The minimal polynomial of seven Pauli strings on two qubits

Each site has a spin ½ with Pauli matrices X, Y, Z, and a string is a product of these. Without writing a matrix, find the lowest eigenvalue E₀ of
  (a) H = 3Z₂ + 3Z₁X₂ − 3Y₁X₂ − 4Y₁Z₂ − 4X₁Y₂ − 4Z₁Y₂ + 4Y₁Y₂
  (b) H = Z₂ + 3Z₁X₂ + 3Y₁X₂ + 3Y₁Z₂ − X₁Y₂ + 3Z₁Y₂ + Y₁Y₂
  (c) H = Z₂ − Z₁X₂ + Y₁X₂ − Y₁Z₂ + 2X₁Y₂ + Z₁Y₂ + Y₁Y₂

Bounds are rounded outwards (lower ones down, upper ones up). Percentages come from the rounded numbers as printed, and are rounded up.

(a) In H², only commuting pairs leave cross terms:
  2(3Z₂)(−4Y₁Z₂) = −24Y₁
  2(3Z₁X₂)(−4Y₁Z₂) = 24X₁Y₂
  2(3Z₁X₂)(−4X₁Y₂) = 24Y₁Z₂
  2(3Z₁X₂)(4Y₁Y₂) = 24X₁Z₂
  2(−3Y₁X₂)(−4X₁Y₂) = 24Z₁Z₂
  2(−3Y₁X₂)(−4Z₁Y₂) = −24X₁Z₂
  2(−4Y₁Z₂)(−4X₁Y₂) = −32Z₁X₂
  2(−4Y₁Z₂)(−4Z₁Y₂) = 32X₁X₂
Multiplying on,
  H² = 91 − 24Y₁ + 32X₁X₂ − 32Z₁X₂ + 24X₁Y₂ + 24Y₁Z₂ + 24Z₁Z₂
  H³ = −288 + 369Z₂ + 465Z₁X₂ − 369Y₁X₂ − 764Y₁Z₂ − 636X₁Y₂ − 492Z₁Y₂ + 364Y₁Y₂ − 192X₁X₂ + 72X₂ − 96Y₂ + 72Y₁ + 72Z₁ − 200Z₁Z₂ − 128X₁Z₂
  H⁴ = 12633 + 1536Z₁Y₂ − 1536Y₁Y₂ − 4368Y₁ + 5824X₁X₂ − 6976Z₁X₂ + 1152Y₁X₂ + 5904X₁Y₂ + 5904Y₁Z₂ − 1152Z₂ + 4368Z₁Z₂

Try H⁴ = a + bH + cH² + dH³. Four of the coefficients require
  X₂: 72d = 0
  Z₂: 3b + 369d = −1152
  Y₁: −24c + 72d = −4368
  constant: a + 91c − 288d = 12633
The only solution is a = −3929, b = −384, c = 182, d = 0, and it fits every string. No lower degree works, so the eigenvalues are exactly the roots of x⁴ − 182x² + 384x + 3929. At x = −13.76 − u, it is u⁴ + 55.04u³ + 954.0256u² + 5028.50…u + 34.44…, which has no zero for u ≥ 0, and at x = −13.75 it has the other sign, about −15.75. So the lowest root lies between −13.76 and −13.75.

For comparison, take the state (unnormalized, with Z = 1 on ↑):
  (2 − 3i)|↑↑⟩ + 3i|↑↓⟩ + (2 + i)|↓↑⟩ + 5|↓↓⟩ on sites 1 and 2, with ⟨Z₂⟩ = −4/13, ⟨X₁Y₂⟩ = 21/26, ⟨Y₁X₂⟩ = 9/26, ⟨Y₁Y₂⟩ = −7/26, ⟨Y₁Z₂⟩ = 23/26, ⟨Z₁X₂⟩ = −19/26, ⟨Z₁Y₂⟩ = 11/26
This gives ⟨H⟩ = 3·(−4/13) + 3·(−19/26) − 3·(9/26) − 4·(23/26) − 4·(21/26) − 4·(11/26) + 4·(−7/26) = −178/13 ≤ −13.6923. So −13.76 ≤ E₀ ≤ −13.75, and that state misses at most 0.50% of E₀.

(b) The cross terms are
  2(Z₂)(3Y₁Z₂) = 6Y₁
  2(3Z₁X₂)(3Y₁Z₂) = −18X₁Y₂
  2(3Z₁X₂)(−X₁Y₂) = 6Y₁Z₂
  2(3Z₁X₂)(Y₁Y₂) = 6X₁Z₂
  2(3Y₁X₂)(−X₁Y₂) = −6Z₁Z₂
  2(3Y₁X₂)(3Z₁Y₂) = −18X₁Z₂
  2(3Y₁Z₂)(−X₁Y₂) = 6Z₁X₂
  2(3Y₁Z₂)(3Z₁Y₂) = 18X₁X₂
Multiplying on,
  H² = 39 + 6Y₁ + 18X₁X₂ + 6Z₁X₂ − 18X₁Y₂ + 6Y₁Z₂ − 12X₁Z₂ − 6Z₁Z₂
  H³ = 54 + 57Z₂ + 165Z₁X₂ + 159Y₁X₂ + 237Y₁Z₂ − 93X₁Y₂ + 207Z₁Y₂ + 3Y₁Y₂ + 24X₁X₂ + 18X₂ + 6Y₂ + 6Y₁ − 6Z₁ − 72Z₁Z₂ − 12X₁ + 6X₁Z₂
  H⁴ = 2457 + 216Z₁Y₂ + 72Y₁Y₂ + 468Y₁ + 1404X₁X₂ + 684Z₁X₂ + 216Y₁X₂ − 1476X₁Y₂ + 684Y₁Z₂ + 72Z₂ − 936X₁Z₂ − 468Z₁Z₂

Try H⁴ = a + bH + cH² + dH³. Four of the coefficients require
  X₂: 18d = 0
  Z₂: b + 57d = 72
  Y₁: 6c + 6d = 468
  constant: a + 39c + 54d = 2457
The only solution is a = −585, b = 72, c = 78, d = 0, which fits every string and gives x⁴ − 78x² − 72x + 585. At x = −7.66 − u, it is u⁴ + 30.64u³ + 274.0536u² + 674.86…u + 2.64…, and at x = −7.65 it is about −4.07. So the lowest root lies between −7.66 and −7.65.

For comparison, take the state:
  (2 + 3i)|↑↑⟩ + (2 − 3i)|↑↓⟩ + (1 − 3i)|↓↑⟩ + 4|↓↓⟩ on sites 1 and 2, with ⟨Z₂⟩ = −3/26, ⟨X₁Y₂⟩ = ⟨Z₁X₂⟩ = −9/26, ⟨Y₁X₂⟩ = −15/26, ⟨Y₁Y₂⟩ = 3/26, ⟨Y₁Z₂⟩ = −21/26, ⟨Z₁Y₂⟩ = −12/13
This gives ⟨H⟩ = −3/26 + 3·(−9/26) + 3·(−15/26) + 3·(−21/26) + 9/26 + 3·(−12/13) + 3/26 = −99/13 ≤ −7.6153. So −7.66 ≤ E₀ ≤ −7.65, and that state misses at most 0.59% of E₀.

(c) The cross terms are
  2(Z₂)(−Y₁Z₂) = −2Y₁
  2(−Z₁X₂)(−Y₁Z₂) = −2X₁Y₂
  2(−Z₁X₂)(2X₁Y₂) = 4Y₁Z₂
  2(−Z₁X₂)(Y₁Y₂) = −2X₁Z₂
  2(Y₁X₂)(2X₁Y₂) = 4Z₁Z₂
  2(Y₁X₂)(Z₁Y₂) = −2X₁Z₂
  2(−Y₁Z₂)(2X₁Y₂) = 4Z₁X₂
  2(−Y₁Z₂)(Z₁Y₂) = −2X₁X₂
Multiplying on,
  H² = 10 − 2Y₁ − 2X₁X₂ + 4Z₁X₂ − 2X₁Y₂ + 4Y₁Z₂ − 4X₁Z₂ + 4Z₁Z₂
  H³ = −12 + 12Z₂ − 24Z₁X₂ + 22Y₁X₂ − 24Y₁Z₂ + 32X₁Y₂ + 16Z₁Y₂ + 14Y₁Y₂ − 2X₂ − 2Y₂ + 4Y₁ + 4Z₁ − 4X₁ + 4X₁Z₂
  H⁴ = 176 − 16Z₁Y₂ − 16Y₁Y₂ − 40Y₁ − 40X₁X₂ + 96Z₁X₂ − 16Y₁X₂ − 72X₁Y₂ + 96Y₁Z₂ − 16Z₂ − 80X₁Z₂ + 80Z₁Z₂

Try H⁴ = a + bH + cH² + dH³. Four of the coefficients require
  X₁X₂: −2c = −40
  X₂: −2d = 0
  Z₂: b + 12d = −16
  constant: a + 10c − 12d = 176
The only solution is a = −24, b = −16, c = 20, d = 0, which fits every string and gives x⁴ − 20x² + 16x + 24. At x = −4.73 − u, it is u⁴ + 18.92u³ + 114.2374u² + 218.09…u + 1.40…, and at x = −4.72 it is about −0.76. So the lowest root lies between −4.73 and −4.72.

For comparison, take the state:
  3i|↑↑⟩ + (1 + 3i)|↑↓⟩ + (−2 − i)|↓↑⟩ + 4|↓↓⟩ on sites 1 and 2, with ⟨Z₂⟩ = −3/10, ⟨X₁Y₂⟩ = −17/20, ⟨Y₁X₂⟩ = ⟨Z₁Y₂⟩ = −7/20, ⟨Y₁Y₂⟩ = −1/4, ⟨Y₁Z₂⟩ = 9/10, ⟨Z₁X₂⟩ = 17/20
This gives ⟨H⟩ = −3/10 − 17/20 − 7/20 − 9/10 + 2·(−17/20) − 7/20 − 1/4 = −47/10 = −4.7. So −4.73 ≤ E₀ ≤ −4.72, and that state misses at most 0.64% of E₀.